A sum of squares for free fermions on a graph of six sites and eight bonds

The c are fermion operators, and n = c†c. There are N particles. Enclose the lowest eigenvalue E₀ of
  (a) H = −3n₁ − n₃ − 3n₄ + (2c†₁c₂ − 3c†₁c₃ − c†₂c₃ + 2c†₂c₄ − 3c†₃c₄ − 3c†₃c₅ − 3c†₃c₆ + 2c†₅c₆ + h.c.); N = 2
  (b) H = −(c†₁c₂ + c†₁c₃ + c†₂c₃ + c†₂c₄ + c†₃c₄ + c†₃c₅ + c†₃c₆ + c†₅c₆ + h.c.); N = 4

Bounds are rounded outwards (lower ones down, upper ones up). Unless stated otherwise, percentages come from the rounded numbers as printed.

(a) The aim is to write the energy as a constant plus squares A†A, whose means cannot be negative. H is unchanged by complex conjugation and the site permutations (1 4) and (5 6). Average the ground state over the group that these generate, and write ≃ between operators that then have equal means. Then H ≃ −6n₁ − n₃ + 8c†₁c₂ − 12c†₁c₃ − 2c†₂c₃ − 12c†₃c₅ + 4c†₅c₆. Take
  A₁ = 4c₂ + 5c₃ − 4c₅ − 6c₆
    A₁†A₁ = 16n₂ + 25n₃ + 16n₅ + 36n₆ + (20c†₂c₃ − 16c†₂c₅ − 24c†₂c₆ − 20c†₃c₅ − 30c†₃c₆ + 24c†₅c₆ + h.c.) ≃ 16n₂ + 25n₃ + 52n₅ + 40c†₂c₃ − 80c†₂c₅ − 100c†₃c₅ + 48c†₅c₆
  A₂ = 5c₃ − 10c₅ − 4c₆
    A₂†A₂ = 25n₃ + 100n₅ + 16n₆ − (50c†₃c₅ + 20c†₃c₆ − 40c†₅c₆ + h.c.) ≃ 25n₃ + 116n₅ − 140c†₃c₅ + 80c†₅c₆
  A₃ = 3c₁ + 4c₂ − 4c₃ + 3c₄ + 2c₆
    A₃†A₃ = 9n₁ + 16n₂ + 16n₃ + 9n₄ + 4n₆ + (12c†₁c₂ − 12c†₁c₃ + 9c†₁c₄ + 6c†₁c₆ − 16c†₂c₃ + 12c†₂c₄ + 8c†₂c₆ − 12c†₃c₄ − 8c†₃c₆ + 6c†₄c₆ + h.c.) ≃ 18n₁ + 16n₂ + 16n₃ + 4n₅ + 48c†₁c₂ − 48c†₁c₃ + 18c†₁c₄ + 24c†₁c₅ − 32c†₂c₃ + 16c†₂c₅ − 16c†₃c₅
  A₄ = 6c†₁ − 2c†₂ + 7c†₃ + 6c†₄ + 2c†₅ + 2c†₆
    A₄†A₄ = 133 − 36n₁ − 4n₂ − 49n₃ − 36n₄ − 4n₅ − 4n₆ + (12c†₁c₂ − 42c†₁c₃ − 36c†₁c₄ − 12c†₁c₅ − 12c†₁c₆ + 14c†₂c₃ + 12c†₂c₄ + 4c†₂c₅ + 4c†₂c₆ − 42c†₃c₄ − 14c†₃c₅ − 14c†₃c₆ − 12c†₄c₅ − 12c†₄c₆ − 4c†₅c₆ + h.c.) ≃ 133 − 72n₁ − 4n₂ − 49n₃ − 8n₅ + 48c†₁c₂ − 168c†₁c₃ − 72c†₁c₄ − 96c†₁c₅ + 28c†₂c₃ + 16c†₂c₅ − 56c†₃c₅ − 8c†₅c₆
  (Σn − 2) ≃ −2 + 2n₁ + n₂ + n₃ + 2n₅, whose mean is 0
Let W = A₁†A₁ + A₂†A₂ + 4A₃†A₃ + A₄†A₄ − 90(Σn − 2), and compare it with the energy term by term:
operator | coefficient in W | in 30H
c†₁c₂ | 4·48 + 48 = 240 | 240
c†₁c₃ | 4·(−48) − 168 = −360 | −360
c†₂c₃ | 40 + 4·(−32) + 28 = −60 | −60
c†₃c₅ | −100 − 140 + 4·(−16) − 56 = −360 | −360
c†₅c₆ | 48 + 80 − 8 = 120 | 120
n₁ | 4·18 − 72 − 90·2 = −180 | −180
n₃ | 25 + 25 + 4·16 − 49 − 90 = −25 | −30
n₂ | 16 + 4·16 − 4 − 90 = −14 | 0
c†₂c₅ | −80 + 4·16 + 16 = 0 | 0
n₅ | 52 + 116 + 4·4 − 8 − 90·2 = −4 | 0
c†₁c₄ | 4·18 − 72 = 0 | 0
c†₁c₅ | 4·24 − 96 = 0 | 0
1 | 133 − 90·(−2) = 313 | 0
So 30H ≃ W − 313 + 14n₂ − 5n₃ + 4n₅. As ⟨W⟩ ≥ 0 and products of n's have means in [0, 1] and the other terms in [−½, ½], E₀ ≥ (−313 − 5)/30 = −53/5 = −10.6.

For an upper bound, take the state (unnormalized; a ket lists its sites' occupations, and its own creation operators stand in the order of those sites):
  |110000⟩ − 3|101000⟩ − 5|100100⟩ − |100010⟩ − |100001⟩ + |010100⟩ − 3|001100⟩ + |000110⟩ + |000101⟩ on sites 1, 2, 3, 4, 5 and 6, with ⟨c†₁c₂⟩ = ⟨c†₂c₄⟩ = −5/49, ⟨c†₁c₃⟩ = ⟨c†₃c₄⟩ = 15/49, ⟨c†₂c₃⟩ = −6/49, ⟨c†₃c₅⟩ = ⟨c†₃c₆⟩ = 6/49, ⟨c†₅c₆⟩ = 2/49, ⟨n₁⟩ = ⟨n₄⟩ = 37/49, ⟨n₃⟩ = 18/49
This gives 8·(−5/49) − 12·(15/49) − 2·(−6/49) − 12·(6/49) + 4·(2/49) = −272/49 from the hopping and −6·(37/49) − 18/49 = −240/49 from the site terms. So ⟨H⟩ = −512/49 ≤ −10.4489.

Hence −10.6 ≤ E₀ ≤ −10.4489, a gap of 2.7% of the energy that the trial state gains by hopping (5.551). Numerically (uncertified) E₀ ≈ −10.4535, so the lower bound has 97% of the slack. Of the unrounded lower bound's slack in the ground state, in shares rounded to add up, the squares in turn hold 3%, 3%, 3%, 7%, and the leftover terms 84%.

(b) Average as before. Then H ≃ −4c†₁c₂ − 4c†₁c₃ − 2c†₂c₃ − 4c†₃c₅ − 2c†₅c₆. Take
  A₁ = 3c₁ − 5c₃ + 3c₄
    A₁†A₁ = 9n₁ + 25n₃ + 9n₄ − (15c†₁c₃ − 9c†₁c₄ + 15c†₃c₄ + h.c.) ≃ 18n₁ + 25n₃ − 60c†₁c₃ + 18c†₁c₄
  A₂ = 9c†₁ + 6c†₂ + 5c†₃ + c†₄
    A₂†A₂ = 143 − 81n₁ − 36n₂ − 25n₃ − n₄ − (54c†₁c₂ + 45c†₁c₃ + 9c†₁c₄ + 30c†₂c₃ + 6c†₂c₄ + 5c†₃c₄ + h.c.) ≃ 143 − 82n₁ − 36n₂ − 25n₃ − 120c†₁c₂ − 100c†₁c₃ − 18c†₁c₄ − 60c†₂c₃
  A₃ = 4c†₃ + 6c†₅ + 3c†₆
    A₃†A₃ = 61 − 16n₃ − 36n₅ − 9n₆ − (24c†₃c₅ + 12c†₃c₆ + 18c†₅c₆ + h.c.) ≃ 61 − 16n₃ − 45n₅ − 72c†₃c₅ − 36c†₅c₆
  (Σn − 4) ≃ −4 + 2n₁ + n₂ + n₃ + 2n₅, whose mean is 0
Let W = A₁†A₁ + 3A₂†A₂ + 5A₃†A₃ + 114(Σn − 4):
operator | in W | in 90H
c†₁c₂ | 3·(−120) = −360 | −360
c†₁c₃ | −60 + 3·(−100) = −360 | −360
c†₂c₃ | 3·(−60) = −180 | −180
c†₃c₅ | 5·(−72) = −360 | −360
c†₅c₆ | 5·(−36) = −180 | −180
n₁ | 18 + 3·(−82) + 114·2 = 0 | 0
c†₁c₄ | 18 + 3·(−18) = −36 | 0
n₃ | 25 + 3·(−25) + 5·(−16) + 114 = −16 | 0
n₂ | 3·(−36) + 114 = 6 | 0
n₅ | 5·(−45) + 114·2 = 3 | 0
1 | 3·143 + 5·61 + 114·(−4) = 278 | 0
So 90H ≃ W − 278 − 6n₂ + 16n₃ − 3n₅ + 36c†₁c₄. Thus E₀ ≥ (−278 − 6 − 3 − 18)/90 = −61/18 ≥ −3.3889.

For an upper bound, take the state:
  2|111010⟩ − 2|111001⟩ − 5|110011⟩ − 3|101110⟩ + 3|101101⟩ − 4|101011⟩ − 7|100111⟩ − 2|011110⟩ + 2|011101⟩ − 5|010111⟩ − 4|001111⟩ on sites 1, 2, 3, 4, 5 and 6, with ⟨c†₁c₂⟩ = ⟨c†₂c₄⟩ = 47/165, ⟨c†₁c₃⟩ = ⟨c†₃c₄⟩ = 28/165, ⟨c†₂c₃⟩ = 8/33, ⟨c†₃c₅⟩ = ⟨c†₃c₆⟩ = 41/165, ⟨c†₅c₆⟩ = −17/165
This gives −4·(47/165) − 4·(28/165) − 2·(8/33) − 4·(41/165) − 2·(−17/165) = −34/11 from the hopping. So ⟨H⟩ = −34/11 ≤ −3.0909.

Hence −3.3889 ≤ E₀ ≤ −3.0909, a gap of 9.6% of the energy that the trial state gains by hopping (3.091). Numerically E₀ ≈ −3.1067, so the lower bound has 95% of the slack. The squares hold 23%, 2%, 6%, and the leftover terms 69%.